Weighted cluster bounds for the ionic Hubbard model on the tetragonal lattice at n = 3/8

Spin-½ electrons move on an infinite three-dimensional lattice with sites A and B in each cell. Each cell's bonds, with the far end's cell offset in brackets, are of two types:
  α (in the layers): A–B, B–A(1,0,0), B–A(0,1,1), A–B(1,−1,−1), with t = 1
  β (between layers): B–A(0,1,0), B–A(0,0,1), with t = 0.5
Each site has six bonds.

  H = −Σ_bonds t T_ij + Σ_sites [U d_i + ε n_i],

with T_ij = Σ_σ (c†_iσ c_jσ + h.c.), n_i = n_i↑ + n_i↓ and d_i = n_i↑ n_i↓. Here U = 2; ε = −0.5 on A; ε = 0.5 on B. There are n = 3/8 electrons per site, or 3/4 per cell, and e is the ground-state energy per site. How well do clusters of 2 to 8 sites, and stars, bound e from below?

Bounds are rounded outwards (lower ones down, upper ones up), and levels are rounded down unless marked “about”. Unless stated otherwise, gaps and percentages come from the printed numbers.

Single bonds. Sharing each site's terms equally among its bonds writes H − μ Σ n_i, with μ = −5.2, as a sum of two-site operators h.
  α, 4 per cell (1 = A, 2 = B): h = −T_12 + (1/3)(d_1 + d_2) + (47/60) n_1 + 0.95 n_2. Its covalent and two ionic singlets form [[26/15, −√2, −√2], [−√2, 1.9, 0], [−√2, 0, 67/30]]. With N = 0 to 4 electrons the lowest levels are 0, 13/15 − (1/12)√145 ≥ −0.1368, −0.1128, 44/15 − (1/12)√145 ≥ 1.9298 and 62/15.
  β, 2 per cell (1 = B, 2 = A): h = −0.5 T_12 + (1/3)(d_1 + d_2) + 0.95 n_1 + (47/60) n_2. Its covalent and two ionic singlets form [[26/15, −0.5√2, −0.5√2], [−0.5√2, 67/30, 0], [−0.5√2, 0, 1.9]]. The levels are 0, 13/15 − (1/12)√37 ≥ 0.3597, 0.8763, 44/15 − (1/12)√37 ≥ 2.4264 and 62/15.
A cell has ⟨Σ n_i⟩ = 0.75, so e ≥ [4 × (−0.1368) + 2 × (0) − 5.2 × 0.75]/2 = −2.2236.

Stars. Give each site its own terms, with μ = −1.5, and half of each of its bonds. Its neighbours then enter through a single orbital 2, with hopping ½√(Σt²).
  A: Σt² = 4 × 1² + 2 × 0.5², so h = −√1.125 T_12 + 2 d_1 + n_1, with lowest levels 0, 0.5 − 0.25√22 ≥ −0.6727, −1.2416, 2.5 − 0.75√6 ≥ 0.6628 and 4 for N = 0 to 4.
  B: Σt² = 4 × 1² + 2 × 0.5², so h = −√1.125 T_12 + 2 d_1 + 2 n_1, with lowest levels 0, 1 − 0.25√34 ≥ −0.4578, −0.8810, 4 − 0.25√82 ≥ 1.7361 and 6 for N = 0 to 4.
So e ≥ [−1.2416 − 0.8810 − 1.5 × 0.75]/2 = −1.6238.

Upper bounds come from trial states. Uncorrelated sites, filled at random so as to minimize just the on-site terms, have energy −0.1875. A Hartree–Fock state with no appreciable local spins and about equal densities on equivalent sites gives e ≤ −1.0960. Separate rods holding 5/9 of the bonds, in matrix-product states of bond dimension 50, give e ≤ −0.9436. A gap is the distance from a lower bound to −1.0960, relative to the energy −0.1875 + 1.0960 = 0.9085 gained over the uncorrelated sites.

Anderson's clusters. Averaging a ground state over the lattice's symmetries keeps its energy and gives equivalent terms equal means. So if a cluster operator h has the same total coefficient, for each type of term, as one cell of H − μ Σ n_i, then 2e − 0.75μ = ⟨h⟩, which is at least the lowest level λ of h over all sectors of particle number and Sᶻ. Each bound has its own best μ, and a cluster's means refer to a mixture of the lowest states of h with the right density. The table gives the lower bound on e when each total is shared equally, and when the shares are optimized. Sites are named by position, so B100 is site B of cell (1,0,0).
row | sites | shape | bonds | largest sector | equal weights | optimized | gap | seconds
(a) | A000 B000 A001 | path | 1α 1β | 9 | −2.1518 | −1.8565 | 84% | <0.1
(b) | B000 A001 B001 A011 | 4-ring | 2α 2β | 36 | −1.8319 | −1.8319 | 81% | <0.1
(c) | A000 B000 A001 A100 | star | 2α 1β | 36 | −1.8924 | −1.8274 | 81% | 0.1
(d) | A011 B011 A012 B100 A111 | 4-ring, one dangling site | 4α 1β | 100 | −1.9010 | −1.8230 | 80% | 0.2
(e) | A000 B000 A001 A011 A100 | star | 3α 1β | 100 | −1.8334 | −1.8226 | 80% | 0.1
(f) | A011 B011 A012 B100 B101 A111 | two 4-rings | 5α 2β | 400 | −1.7878 | −1.7389 | 71% | 0.7
(g) | A011 A100 B100 A101 A111 A200 | star | 4α 1β | 400 | −1.7536 | −1.7536 | 72% | 0.3
(h) | A011 B011 A012 B100 A101 B101 A111 | three 4-rings | 6α 3β | 1225 | −1.6730 | −1.6423 | 60% | 1
(i) | A011 A100 B100 A101 A110 A111 A200 | star | 4α 2β | 1225 | −1.7021 | −1.6492 | 61% | 1
(j) | B010 A011 B011 A021 B100 A110 B110 A111 | six 4-rings | 8α 4β | 4900 | −1.5817 | −1.5817 | 53% | 2
(k) | A011 B011 A100 B100 A101 A110 A111 A200 | 4-ring, four dangling sites | 6α 2β | 4900 | −1.6887 | −1.5297 | 48% | 5
With equal weights (d), (e) and (k) each lose to some smaller cluster. At equal size, optimized (c) beats (b), (e) beats (d) and (k) beats (j) despite having fewer bonds.

Number the sites as listed, from 1. Row (a) has bonds α 12, β 23. Its optimized weights, at μ = −4.47, round to
  h = −4 T_12 − T_23 + 1.04 d_1 + 0.96 d_3 + 2 d_2 + 3.37 n_1 + 0.6 n_3 + 4.97 n_2.
With 0, 1, 2, … electrons the lowest levels are about 0.00, −0.360, −0.360, 1.01, 2.84, 11.91, 21.88. The proved minimum gives e ≥ [−0.3604 − 4.47 × 0.75]/2 ≥ −1.8565.

Row (e) has bonds α 12 24 25, β 23. Its optimized weights, at μ = −4.69, round to
  h = −4(T_12 + T_24 + T_25)/3 − T_23 + 1.61(d_1 + d_4 + d_5)/3 + 0.39 d_3 + 2 d_2 + 3.35(n_1 + n_4 + n_5)/3 + 0.84 n_3 + 5.19 n_2.
The levels are about 0.00, −0.128, −0.128, 0.84, 2.06, 3.28, 4.62, 6.24, 7.87, 14.61, 22.76. The proved minimum gives e ≥ [−0.1281 − 4.69 × 0.75]/2 = −1.8228. A separate certificate, not shown, has less rounded coefficients, and its own minimum over all particle numbers gives −1.8226.

Row (f) has bonds α 12 14 26 35 46, β 23 56. Its optimized weights, at μ = −2.6, round to
  h = −1.48 T_12 − 0.33 T_14 − 0.82 T_26 − 0.17 T_35 − 1.2 T_46 − 0.55 T_23 − 0.45 T_56 + 0.66 d_1 + 0.23 d_3 + 1.11 d_6 + 1.26 d_2 + 0.55 d_4 + 0.19 d_5 + 0.86 n_1 − 0.02 n_3 + 1.26 n_6 + 2.14 n_2 + 0.96 n_4.
The levels are about 0.00, −0.82, −1.528, −1.529, −1.525, −1.39, −1.23, −0.47, 0.43, 2.88, 5.59, 9.77, 14.40. The proved minimum gives e ≥ [−1.5291 − 2.6 × 0.75]/2 ≥ −1.7396. A separate certificate with less rounded coefficients gives −1.7389.

Row (k) has bonds α 12 14 27 34 47 48, β 45 46. In its certificate, at μ = −1.98, h is the sum over rows of the coefficient times the average of the operators.
operators | equal share | mean at equal shares (uncertified) | optimized coefficient, rounded
T_ij on α bonds, total −4:
  T_12, T_27 | 1/3 | 0.73 | −0.84
  T_14, T_47 | 1/3 | 0.76 | −2.01
  T_34, T_48 | 1/3 | 0.73 | −1.15
d_i on A, total 2:
  d_1, d_7 | 1/3 | 0.05 | 1.33
  d_3, d_8 | 1/3 | 0.02 | 0.45
  d_5, d_6 | 1/3 | 0.01 | 0.22
d_i on B, total 2:
  d_2 | 1/2 | 0.01 | −0.06
  d_4 | 1/2 | 0.06 | 2.06
n_i on A, total 1.48:
  n_1, n_7 | 1/3 | 0.53 | 1.55
  n_3, n_8 | 1/3 | 0.31 | −0.05
  n_5, n_6 | 1/3 | 0.19 | −0.02
n_i on B, total 2.48:
  n_2 | 1/2 | 0.27 | 0.42
  n_4 | 1/2 | 0.54 | 2.06
The terms that leave no choice add −(T_45 + T_46)/2.
The levels are about 0.00, −0.85, −1.574, −1.575, −1.576, −1.576, −1.575, −1.52, −1.43, −1.29, −1.10, −0.20, 0.71, 1.81, 3.18, 6.97, 11.92. The proved minimum gives e ≥ [−1.5764 − 1.98 × 0.75]/2 = −1.5307. A separate certificate with less rounded coefficients gives −1.5297. Equal weights let ⟨n_1⟩ exceed ⟨n_5⟩ by 0.34, and the optimum brings both to about 0.33.

Reweighting (k) gains 0.1590, or 27% of its gap at equal weights. By the unrounded bounds of separate runs, reweighting only n_i gives 74% of that gain, only d_i gives 32% and only T_ij gives under 1%. Reweighting all but n_i gives 34%, all but d_i gives 93% and all but T_ij gives 79%.

The gap 0.4337 of (k) splits among the terms of H by the difference of their uncertified means:
term | coefficient per site | mean in the bound | in the best trial state | part of the gap
T_ij on α bonds | −2 | 0.6585 | 0.5153 | 0.286
T_ij on β bonds | −0.5 | 0.5738 | 0.2186 | 0.178
d_i on A | 1 | 0.0187 | 0.0465 | 0.028
d_i on B | 1 | 0.0318 | 0.0254 | −0.006
n_i on A | −0.25 | 0.3276 | 0.4313 | −0.026
n_i on B | 0.25 | 0.4224 | 0.3187 | −0.026

Result: −1.5297 ≤ e ≤ −1.0960, a gap of 48%. The lower bound comes from the separate certificate for row (k).